Stretching zero-point energy of silanol

Consider the 5 bonds of silanol (SMILES O[SiH3]), leaving out all other motion: 1 is O–Si (1.670 Å, a = 1.73 Å⁻¹); 2 is Si–H (1.485 Å, a = 1.46 Å⁻¹); 3 and 4 are Si–H (1.496 Å, a = 1.47 Å⁻¹); 5 is O–H (0.964 Å, a = 2.31 Å⁻¹). With Δrᵢ a bond's extension and aᵢ its Morse parameter, let xᵢ = aᵢΔrᵢ ∈ ℝ, pᵢ = −i∂/∂xᵢ and yᵢ = 1 − exp(−xᵢ). Wilson's kinetic matrix and B3LYP/def2-SVP force constants, rounded and without couplings under 0.4%, give symmetric matrices g and f. In cm⁻¹, H = p·gp + y·fy, with

p·gp = 4.96p₁² + 36.9p₂² + 37.4(p₃² + p₄²) + 94.9p₅² − 0.85p₁p₂ − 1.1(p₁p₃ + p₁p₄) − 3.9p₁p₅ − 0.86(p₂p₃ + p₂p₄) − 0.79p₃p₄,
y·fy = 41900y₁² + 34800y₂² + 32500(y₃² + y₄²) + 39900y₅² + 1400y₁y₂ + 1700(y₁y₃ + y₁y₄) − 610y₁y₅ + 800(y₂y₃ + y₂y₄) + 930y₃y₄.

Bound its lowest eigenvalue E. All claims are about this model, not about experiment.

Bounds, including any figure marked "at least", are rounded outwards (lower ones down, upper ones up); within lower bounds, ε and d·η/2 are rounded up, and the bonds' energies down. The percentages below come from the printed numbers.

Uncoupled, each bond would be a Morse oscillator with energy √(gᵢᵢfᵢᵢ) − gᵢᵢ/4, in all 454.637 + 1123.965 + 2·1093.147 + 1922.171 = 5687.067. Since |2gᵢⱼpᵢpⱼ| ≤ ε(gᵢᵢpᵢ² + gⱼⱼpⱼ²) for ε = |gᵢⱼ|/√(gᵢᵢgⱼⱼ), and likewise for f, paying for the cross terms leaves the shares (0.796, 0.944, 0.936, 0.936, 0.91) of the gᵢᵢ and (0.925, 0.957, 0.949, 0.949, 0.992) of the fᵢᵢ. So E ≥ 390.19 + 1068.36 + 2·1030.32 + 1827.23 = 5346.42, and with one quantum in bond 1 the next level is at least 6120.88.

Completing a square with any vector field F(x) gives p·gp ≥ div F − F·g⁻¹F. Take F = N(y − η) for a matrix N with diagonal d, so that div F = Σdᵢ(1 − yᵢ), and put η = f⁻¹d/2. What remains is a quadratic form, and

E ≥ tr N − d·η/2 whenever f − Nᵀg⁻¹N ⪰ 0.

For N = diag(391.7, 1126, 1095.2, 1095.2, 1895) that matrix has the pivots 10600, 382, 339, 334, 6.42, and E ≥ 5603.1 − 50.03. The choice N = √(gf) makes the matrix vanish. Its trace is half the sum of the harmonic frequencies 905.6, 2200.7, 2207.6, 2265.7, 3893.4, which before their rounding is at least 5736.507. It has d = (453.64, 1132.92, 1102.14, 1102.14, 1945.66) and η = (0.00466, 0.0158, 0.0164, 0.0164, 0.0244), whose unrounded values give d·η/2 ≤ 51.846.

From above, take the product of exp(−bᵢ(1 − mᵢ)xᵢ + bᵢyᵢ), with b = (91.91, 30.71, 29.48, 29.48, 20.5) and means ⟨y⟩ = m = (0.00469, 0.0158, 0.0164, 0.0164, 0.0244). Its energy is 2817.98 (kinetic) + 2818.30 (variances) + 51.81 (m·fm). Ritz's method multiplies it by polynomials in y. Each distance below is to the best opposite bound, 5684.673727 or 5684.673789, relative to the anharmonic correction 51.846.

method | bound | distance | time
N diagonal | ≥ 5553.07 | 254% | 20 ms
N on bonds that meet (19 entries) | ≥ 5684.36 | 0.61% | 20 ms
N full (25 entries) | ≥ 5684.661 | 0.025% | 10 ms
degree 0 (1 function) | ≤ 5688.1 | 6.6% | 20 ms
degree 2 (21 functions) | ≤ 5684.726 | 0.10% | 30 ms
degree 4 (126 functions) | ≤ 5684.67407 | 0.00066% | 30 ms
degree 6 (462 functions) | ≤ 5684.673789 | 0.00012% | 40 ms

Temple's inequality, with the variance 0.02673 at degree 6 and the next level's bound 6120.88, gives E ≥ 5684.673727. That beats the full N. So 5684.673727 ≤ E ≤ 5684.673789 for silanol, and the uncoupled value is too high by at least 2.3.

Forcing some entries of N to zero, and maximizing its trace again, shows what the 5 kinds of pair with the largest |NᵢⱼNⱼᵢ| are worth; the loss is the fall in the lower bound. Couplings are relative to the geometric mean of the diagonal, and the correlation of the y's is the Ritz state's.

pairs | bonds | in g | in f | correlation | loss
(1,5) | O–Si, O–H | −0.090 | −0.007 | −0.033 | 90
(1,3) (1,4) | O–Si, Si–H | −0.040 | 0.023 | −0.029 | 18
(1,2) | O–Si, Si–H | −0.031 | 0.018 | −0.022 | 9.3
(3,4) | Si–H, Si–H | −0.011 | 0.014 | −0.012 | 2.5
(3,5) (4,5) | Si–H, O–H | 0 | 0 | −4×10⁻⁵ | 0.21

For other masses, recalculate the full N, and the Ritz value at degree 6 with b and m adapted to the new g. A deuteron on bond 2 makes g₂₂ = 19.09 and 5370.610 ≤ E ≤ 5370.623. A deuteron on bond 3 makes g₃₃ = 19.34 and 5378.997 ≤ E ≤ 5379.010. A deuteron on bond 5 makes g₅₅ = 50.31 and 5165.680 ≤ E ≤ 5165.695. In this model deuterium therefore prefers bond 5 (O–H), by at least 200 cm⁻¹.

Gaps and ratios use the printed bounds unless stated. Intermediate decimals and uncertified values are each rounded from full precision. The final lower bound is from Temple's inequality.